The C2–N3 midpoint density in cyanamide from energy bounds alone

Cyanamide, CH₂N₂, has the SMILES NC#N, whose order numbers its heavy atoms. The conformer taken has these (x, y, z) in Å and their images under x → −x: N1 (0, −0.21, 0.58), C2 (0, −0.05, −0.76), N3 (0, 0.02, −1.92), H on N1 (−0.84, 0.12, 1.05). Ĥ is the Coulomb Hamiltonian of 8 electrons (14 more are frozen) in 7 orbitals: 7a′² 8a′² 2a″² 9a′² of Hartree–Fock (RHF) in cc-pVDZ, and the span of their 3 most occupied MP2 natural virtuals. Its rounded integrals define a finite-basis problem, not the continuum one. Energies are in mEh, with totals counted from E(RHF) = −147.924 Eh. The Fock levels are 7a′ −571 (49% on N1), 8a′ −550 (85% on N3), 2a″ −458 (51% on N3), 9a′ −411 (48% on N3), 3a″ 358, 10a′ 389 (53% on C2) and 11a′ 997. Percentages are uncertified weights of orbitals on atoms and, below, of vectors in excitations i → a of the RHF determinant (only the largest are listed).

ψ is the lowest of 260 ¹A′ states (in Cs), and A is the C2–N3 midpoint density, the density of all electrons halfway between those nuclei (in a₀⁻³). Operators are projected on these states. Enclose ⟨A⟩ in ψ from the concavity of the lowest energy of Ĥ + λA, using a sharp floor under the second level and these trial states, found anew at each λ in fixed orbitals: configuration interaction truncated by excitation rank. Bounds are rounded outwards. Widths are taken from the printed bounds; other table entries, intermediate steps and diagnostics use unrounded values.

As exceptions, the worked example's bounds on ⟨A⟩, its δ and each λ* come from the printed numbers. The Ritz bound U is rounded up, and Temple's L down.

Shell by shell, RHF gives 0.36471 (frozen electrons) + 2×0.00353 (7a′) + 2×0.06402 (8a′) + 2×0.00007 (9a′) ≈ 0.4999. A's spectrum lies between A₋ = 0.364 and A₊ = 0.501. With ψ as a trial state, the lowest ¹A′ level of Ĥ + λ(A − 0.5) obeys E₀(λ) ≤ E₀(0) + λ(⟨A⟩ − 0.5). So ⟨A⟩ is enclosed by a Ritz bound U ≥ E₀(0) and Temple's L = E − σ²/(β − E) ≤ E₀(±λ), where E and σ are a trial state's mean energy and spread. β is the second level (at λ = 0, 48% 2a″ → 3a″) rounded down, and is proved by an untimed Cholesky factorization after lifting the lowest state. λ is in mEh per a₀⁻³.

CISDTQ (222 functions) has U = −101.625. At λ = 2000, L = −105.4408 − 18.083²/(291 + 105.4408) ≈ −106.266, so ⟨A⟩ ≥ 0.5 + (−106.266 + 101.625)/2000 ≈ 0.4976. At λ = −2000, L = −98.9551 − 15.988²/(339 + 98.9551) ≈ −99.539, so ⟨A⟩ ≤ 0.5 + (−101.625 + 99.539)/2000 ≈ 0.4990.
λ | E | σ | β | L | ⟨A⟩
−10000 | −93.909 | 13.5 | 345 | −94.327 | ≤ 0.4993
−5000 | −96.271 | 14.9 | 342 | −96.776 | ≤ 0.4991
−2000 | −98.955 | 16.0 | 339 | −99.539 | ≤ 0.4990
−1000 | −100.179 | 16.4 | 337 | −100.797 | ≤ 0.4992
0 | −101.626 | 16.9 | 335 | −102.283 | –
1000 | −103.353 | 17.5 | 332 | −104.055 | ≥ 0.4975
2000 | −105.441 | 18.1 | 291 | −106.266 | ≥ 0.4976
5000 | −115.746 | 20.4 | 88 | −117.781 | ≥ 0.4967
10000 | −409.354 | 7.63 | −322 | −410.021 | ≥ 0.4691

Summed over excited states, the uncertified curvature −E₀″(0) is χ = 2×0.00444²/1083 (41% 8a′² → 3a″²) + 2×0.00586²/1171 (57% 8a′² → 10a′²) + 2×0.00536²/1264 (61% 8a′ → 11a′) + 2×0.00709²/2371 (36% 8a′² → 11a′²) + … ≈ 2.78×10⁻⁷. If the uncertainty δ = U − L(0) = 0.658 and χ stayed constant, ±λ would give a width of 2δ/λ + χλ, which is least, 0.0012, at λ* = √(1.316/(2.78×10⁻⁷)) ≈ 2200. Of the actual 0.0014, rounding aside, about 50% comes from the errors of L, 45% from curvature and the rest from the error of U.

For each trial space, trying round λ in a range set by λ*, the excitation gap and A's spread, and with the width in units of 0.00151, the distance from RHF's 0.49993 to the uncertified true 0.49842:
trial | dimension | ms each | δ | λ* | best λ tried | lower | upper | width
RHF | 1 | <0.1 | 570 | 64000 | 2000, −50000 | A₋ | A₊ | 91
CISD | 51 | 0.3 | 41 | 17000 | 5000, −50000 | 0.476 | 0.501 | 17
CISDT | 134 | 0.8 | 39 | 17000 | 5000, −50000 | 0.478 | 0.501 | 15
CISDTQ | 222 | 2 | 0.66 | 2200 | ±2000 | 0.4976 | 0.4990 | 0.93
CISDTQ5 | 253 | 3 | 0.59 | 2100 | ±2000 | 0.4977 | 0.4990 | 0.86

The RHF value, 0.49993, is first excluded by CISDTQ, and CISDTQ5 proves that correlation in this space lowers ⟨A⟩ by 0.0009 to 0.0023 a₀⁻³. Of the uncertified shift, −0.00151, changes of occupation (chiefly 8a′ −0.020, 2a″ −0.052, 9a′ −0.037, 3a″ +0.055 and 10a′ +0.052) supply −0.00132. The other −0.00019 is off-diagonal, A_pq times the density matrix, with its largest terms from 8a′–11a′ (2×0.00410×(−0.0131) ≈ −0.00011), 7a′–8a′ (2×0.0150×(−0.00221) ≈ −6.6×10⁻⁵) and 8a′–9a′ (2×0.00207×0.00555 ≈ 2.3×10⁻⁵).

Varying N1–C2 (moving its two sides rigidly), with new orbitals but λ kept near its best value above, CISDTQ5 gives:
N1–C2 | RHF value | β − U | δ | λ | lower | upper
1.20 Å | 0.5002 | 439 | 0.54 | ±2000 | 0.49822 | 0.49923
1.35 Å | 0.4999 | 437 | 0.59 | ±2000 | 0.4977 | 0.4990
1.50 Å | 0.4998 | 436 | 0.62 | 1000, −2000 | 0.4972 | 0.4989
1.60 Å | 0.4997 | 435 | 0.61 | ±1000 | 0.4968 | 0.4990